Stretching zero-point energy of FSCl

Consider the 2 bonds of FSCl, leaving out all other motion: 1 is S–F (1.619 Å, a = 1.92 Å⁻¹); 2 is S–Cl (2.022 Å, a = 1.57 Å⁻¹). With Δrᵢ a bond's extension and aᵢ its Morse parameter, let xᵢ = aᵢΔrᵢ ∈ ℝ, pᵢ = −i∂/∂xᵢ and yᵢ = 1 − exp(−xᵢ). Wilson's kinetic matrix and B3LYP/def2-TZVPP force constants, rounded and without couplings under 0.4%, give symmetric matrices g and f. In cm⁻¹, H = p·gp + y·fy, with

p·gp = 5.21p₁² + 2.49p₂² − 0.63p₁p₂,
y·fy = 29200y₁² + 27500y₂² + 6100y₁y₂.

Bound its lowest eigenvalue E. All claims are about this model, not about experiment.

Bounds, including any figure marked "at least" or "at most", are rounded outwards (lower ones down, upper ones up); within lower bounds, ε and d·η/2 are rounded up, and the bonds' energies down, while the full N is shrunk slightly. The percentages below come from the printed numbers.

Uncoupled, each bond would be a Morse oscillator with energy √(gᵢᵢfᵢᵢ) − gᵢᵢ/4, in all 388.739 + 261.055 = 649.794. Since |2gᵢⱼpᵢpⱼ| ≤ ε(gᵢᵢpᵢ² + gⱼⱼpⱼ²) for ε = |gᵢⱼ|/√(gᵢᵢgⱼⱼ), and likewise for f, paying for the cross terms leaves the shares (0.912, 0.912) of the gᵢᵢ and (0.892, 0.892) of the fᵢᵢ. So E ≥ 350.6 + 235.45 = 586.05, and with one quantum in bond 2 the next level is at least 1053.54.

Completing a square with any vector field F(x) gives p·gp ≥ div F − F·g⁻¹F. Take F = N(y − η) for a matrix N with diagonal d, so that div F = Σdᵢ(1 − yᵢ), and put η = f⁻¹d/2. What remains is a quadratic form, and

E ≥ tr N − d·η/2 whenever f − Nᵀg⁻¹N ⪰ 0.

For N = diag(384.9, 257.2) that matrix has the pivots 546, 5.95, and E ≥ 642.1 − 1.71. The choice N = √(gf) makes the matrix vanish. Its trace is half the sum of the harmonic frequencies 520.2, 777.3, which before their rounding is at least 648.7309. It has d = (388.84, 259.89) and η = (0.00624, 0.00403), whose unrounded values give d·η/2 ≤ 1.7368. A rounded version that passes the test exactly is N = [388.84, 11.14; −2.47, 259.88], which gives 646.983.

From above, take the product of exp(−bᵢ(1 − mᵢ)xᵢ + bᵢyᵢ), with b = (74.86, 105.1) and means ⟨y⟩ = m = (0.00625, 0.00406). Its energy is 324.11 (kinetic) + 324.11 (variances) + 1.75 (m·fm). Ritz's method multiplies it by polynomials in y. Each distance below is to the best opposite bound, 647.000183 or 647.000210, relative to the anharmonic correction 1.7368.

method | bound | distance | time
N diagonal | ≥ 640.39 | 381% | 20 ms
N full (4 entries) | ≥ 646.9941 | 0.35% | 2 ms
degree 0 (1 function) | ≤ 650.0 | 173% | 10 ms
degree 2 (6 functions) | ≤ 647.027 | 1.5% | 9 ms
degree 4 (15 functions) | ≤ 647.00053 | 0.020% | 10 ms
degree 6 (28 functions) | ≤ 647.000210 | 0.0016% | 10 ms

Temple's inequality, with the variance 0.01039 at degree 6 and the next level's bound 1053.54, gives E ≥ 647.000183. That beats the full N. So 647.000183 ≤ E ≤ 647.000210 for FSCl, and the uncoupled value is too high by at least 2.7.

Relative to the diagonal, bonds 1 and 2 are coupled by −0.087 in g and 0.108 in f, and their y's have correlation −0.095 in the Ritz state. Ignoring it costs at most 6.7 from below (N diagonal) and at most 3.0 from above (a product).

Gaps and ratios use the printed bounds unless stated. Intermediate decimals and uncertified values are each rounded from full precision. The final lower bound is from Temple's inequality. The rounded N that is printed proves less.